Ground state of a quantum graph with two independent loops and four Dirichlet ends

The wires are AB, BC, BE, DG, EF, FG, EO of length 1; BG, CD, CO, DO, FO of length 3. On each, the Hamiltonian is −d²/dx². At an end marked O, ψ = 0. At the vertices A to G, ψ is continuous and its outgoing slopes add up to zero. Bound the lowest level λ₁.

Bounds are rounded outwards (lower ones down, upper ones up), and the tabulated energies are rounded up. Gaps come from the printed bounds.

The total length is 22, and cutting AB would isolate a part from O, so rearrangement onto an interval with one free end gives λ₁ ≥ π²/1936 ≥ 0.00509.

The torsion function w solves −w″ = 1. Its vertex values, named after the vertices, obey Σ(own − neighbour's)/ℓ = Σℓ/2, summed over a vertex's wires, of lengths ℓ:

2A − 2B = 1
−3A + 10B − 3C − 3E − G = 9
−6B + 10C − 2D = 21
−2C + 10D − 6G = 21
−2B + 6E − 2F = 3
−6E + 14F − 6G = 15
−2B − 6D − 6F + 14G = 15

So (A, B, C, D, E, F, G) = (1442, 1377, 1380, 1404, 903, 1137, 1425)/130.

wire | ℓ | w, with x from the first end | maximum | ∫w | ∫w²
AB | 1 | 721/65 − x²/2 | 11.09 at A | 10.93 | 119.4
BC | 1 | 1377/130 + 34x/65 − x²/2 | 10.73 at x = 34/65 | 10.69 | 114.2
BE | 1 | 1377/130 − 409x/130 − x²/2 | 10.59 at B | 8.85 | 79.5
BG | 3 | 1377/130 + 211x/130 − x²/2 | 11.91 at x = 211/130 | 34.58 | 399.0
CD | 3 | 138/13 + 203x/130 − x²/2 | 11.83 at x = 203/130 | 34.37 | 394.2
DG | 1 | 54/5 + 43x/65 − x²/2 | 11.02 at x = 43/65 | 10.96 | 120.2
EF | 1 | 903/130 + 23x/10 − x²/2 | 8.746 at F | 7.93 | 63.1
FG | 1 | 1137/130 + 353x/130 − x²/2 | 285/26 at G | 9.94 | 99.2
CO | 3 | 138/13 − 53x/26 − x²/2 | 138/13 at C | 18.17 | 138.6
DO | 3 | 54/5 − 21x/10 − x²/2 | 54/5 at D | 369/20 | 143.0
EO | 1 | 903/130 − 419x/65 − x²/2 | 6.946 at E | 3.56 | 16.7
FO | 3 | 1137/130 − 92x/65 − x²/2 | 8.746 at F | 15.37 | 98.2

For a positive function, the least value of −w″/w is a lower bound (Barta), so λ₁ ≥ 1/max w ≥ 0.08396. As a trial state, w gives λ₁ ≤ ∫w/∫w² ≈ 183.8/1785, at most 0.1030.

A bound on λ₂ comes from the trace of the Green function. Between vertices it is the inverse R of the conductance matrix, and 260R has the lower triangle

A: 521
B: 261 261
C: 180 180 290
D: 117 117 130 299
E: 124 124 90 78 166
F: 111 111 90 117 114 231
G: 135 135 120 195 100 165 285

Setting ψ = 0 at all vertices lowers no level, and reduces Σ1/λₙ by T = Σℓ(Rᵤᵤ + Rᵤᵥ + Rᵥᵥ)/3 = (1043 + 731 + 551 + 2043 + 2157 + 779 + 511 + 681 + 870 + 897 + 166 + 693)/780 = 5561/390. It leaves the lowest levels π²/9 and π²/9. So 1/λ₁ ≤ T + 9/π², or λ₁ ≥ 0.06591, and 1/λ₂ ≤ T + 18/π² − 1/0.1030, or λ₂ ≥ 0.156.

With more digits, the energy of w is 183.80/1785.2 ≈ 0.10296, and its variance is 22/1785.2 − 0.10296² ≈ 0.001723. Temple's bound is 0.10296 − 0.001723/(0.156 − 0.10296), so λ₁ ≥ 0.0704, no better than Barta's 0.08396. Each further step solves −v″ = w and replaces w by v. The table gives its energy and variance, and Temple's bound both with λ₂ ≥ 0.156 and with λ₂ ≥ 0.472, which an exact count of levels proves.

step | upper | variance | lower, with 0.156 | with 0.472 | smaller gap/upper | time so far
1 | 0.10296 | 0.001723 | 0.0704 | 0.0982 | 4.6% | <1 ms
2 | 0.1018731 | 1.06×10⁻⁵ | 0.101677 | 0.101844 | 0.029% | 2 ms
3 | 0.10185843 | 1.8×10⁻⁷ | 0.10185510 | 0.10185794 | 0.00048% | 3 ms
4 | 0.1018581233 | 4.3×10⁻⁹ | 0.101858043 | 0.101858111 | 1.2×10⁻⁵% | 5 ms